Heat-bath dynamics of sequences of 5 letters with forbidden neighbours

Each site of an infinite chain holds one of a, b, c, d, e. There may be no string ae, be, cd, dc, dd, de, ea, eb or ed. All allowed configurations have equal weight. At rate 1 each site is redrawn given all the others. Bound the generator's gap Δ in equilibrium.

All bounds are rounded outwards (lower ones down, upper ones up). The percentage width comes from the printed bounds, as does the percentage after “at least”, which is rounded down.

Minus the generator is H = Σhᵢ, with projectors hᵢ = 1 − (conditional average over site i). In each context, with a dot for that site, the odds of a:b:c:d:e are
1:1:1:1:0 in a·a a·b b·a b·b
1:1:1:0:0 in a·c b·c c·a c·b
1:1:0:0:0 in a·d b·d c·d d·a d·b d·c d·d
1:1:1:0:1 in c·c
0:0:1:0:1 in c·e e·c e·e
Elsewhere its value is forced.
The moves connect all fillings of 3 or more sites, so only constants are invariant.

H² is H plus anticommutators, and only nearby ones can be negative. They obey {hᵢ,hⱼ} ≥ −c(hᵢ + hⱼ), with c the largest canonical correlation below 1 between the two sites, given the rest. The leading cases, one for each nonzero value:
context | joint weights | c²
a··a | [[1,1,1,1,0], [1,1,1,1,0], [1,1,1,0,0], [1,1,0,0,0], [0,0,0,0,0]] | 144x² − 28x + 1 = 0, x = (7 + √13)/72
a··c | [[1,1,1,0,0], [1,1,1,0,0], [1,1,1,0,1], [1,1,0,0,0], [0,0,0,0,0]] | 72x² − 19x + 1 = 0, x = (19 + √73)/144
a··e | [[0,0,1,0,0], [0,0,1,0,0], [0,0,1,0,1], [0,0,0,0,0], [0,0,0,0,0]] | 1/3
c··c | [[1,1,1,0,0], [1,1,1,0,0], [1,1,1,0,1], [0,0,0,0,0], [0,0,1,0,1]] | 144x² − 49x + 1 = 0, x = (49 + 5√73)/288
c··e | [[0,0,1,0,0], [0,0,1,0,0], [0,0,1,0,1], [0,0,0,0,0], [0,0,1,0,1]] | 1/4
So c ≤ 0.578: H² ≥ (1 − 2c)H has coefficient −0.156 and fails.

The transfer matrix on a, b, c, d, e is [[1,1,1,1,0], [1,1,1,1,0], [1,1,1,0,1], [1,1,0,0,0], [0,0,1,0,1]]. From x²(x³ − 4x² + 6) = 0 its top eigenvalue is 3.514, with eigenvector (1, 1, 0.9450, 0.5691, 0.3759). Unrounded, these give P(aa) = 0.085, P(ab) = 0.085, P(ac) = 0.080, P(ad) = 0.048, P(ba) = 0.085, P(bb) = 0.085, P(bc) = 0.080, P(bd) = 0.048, P(ca) = 0.080, P(cb) = 0.080, P(cc) = 0.076, P(ce) = 0.030, P(da) = 0.048, P(db) = 0.048, P(ec) = 0.030, P(ee) = 0.012.

Upper bounds. A test function Σₓe^(ikx)uₓ gives Δ ≤ f/S, its Dirichlet form over its variance, per site. Below, [w] is 1 where the string w occurs and 0 elsewhere. For u = [e] at k = 0, f sums probability × rate × |change|² over one direction of each move that contributes: c(e→a)c 0.0215 × 1/4 × 1; c(e→b)c 0.0215 × 1/4 × 1; c(e→c)c 0.0215 × 1/4 × 1; c(e→c)e 0.00857 × 1/2 × 1; e(e→c) 0.0120 × 1/2 × 1. S is the Fourier sum of the covariances at all distances, and both come from unrounded values. The best few distinct bounds from each length of string, with k the best multiple of π/2 or π/3 for each u:
u | mean | covariance at distance 0, 1, … | k | S | f | Δ ≤
[e] | 0.0421 | 0.0403, 0.0102, 0.00504 | 0 | 0.0785 | 0.0264 | 0.337
[a] − [e] | 0.256 | 0.274, 0.0313, 0.0198 | 0 | 0.404 | 0.231 | 0.572
[c] − [d] | 0.169 | 0.334, 0.0470, 0.0212 | 0 | 0.504 | 0.280 | 0.556
[d] − [e] | 0.0544 | 0.136, 0.00901, 0.0195 | 0 | 0.211 | 0.0988 | 0.469
[ce] | 0.0301 | 0.0292, −0.000906, 0.00153 | 0 | 0.03236 | 0.01785 | 0.552
[ee] | 0.0120 | 0.0118, 0.00326, 0.000826 | 0 | 0.0215 | 0.0154 | 0.717
Optimizing u on 2, 3, 4 sites (11, 40, 140 parameters, 0.05 s) gives Δ ≤ 0.234, 0.221, 0.219 at k = 0.

Lower bounds. Let εₘ be the least nonzero level of m consecutive terms with the worst fixed boundary. Terms more than 1 apart commute, so their products are ≥ 0, and ‖h‖ ≤ 1. Squaring the block and adding its translates, as Knabe did, then gives Δ ≥ (mεₘ − 1)/(m − 1). Gosset and Mozgunov's weights j(m + 1 − j) on the terms give (25/21)(ε₄ − 1/5) at m = 4. A semidefinite program also finds a γ for which H² − γH splits into positive m-term pieces and positive distant products, so Δ ≥ γ.
m | largest matrix | εₘ ≥ | that boundary | Knabe | Gosset–Mozgunov | unknowns in the program | γ | seconds
2 | 13 | 0.4226 | a…e | none | none | 52 | fails (≈ −0.14) | 0.05
3 | 46 | 0.3190 | c…c | none | 0.0263 | 852 | 0.135 | 0.6
4 | 160 | 0.2699 | c…e | 0.0265 | 0.0832 | – | not run | 0.09

So 0.135 ≤ Δ ≤ 0.219, a width of 38% of the upper bound. The level ε₄ exceeds Δ by at least 23%.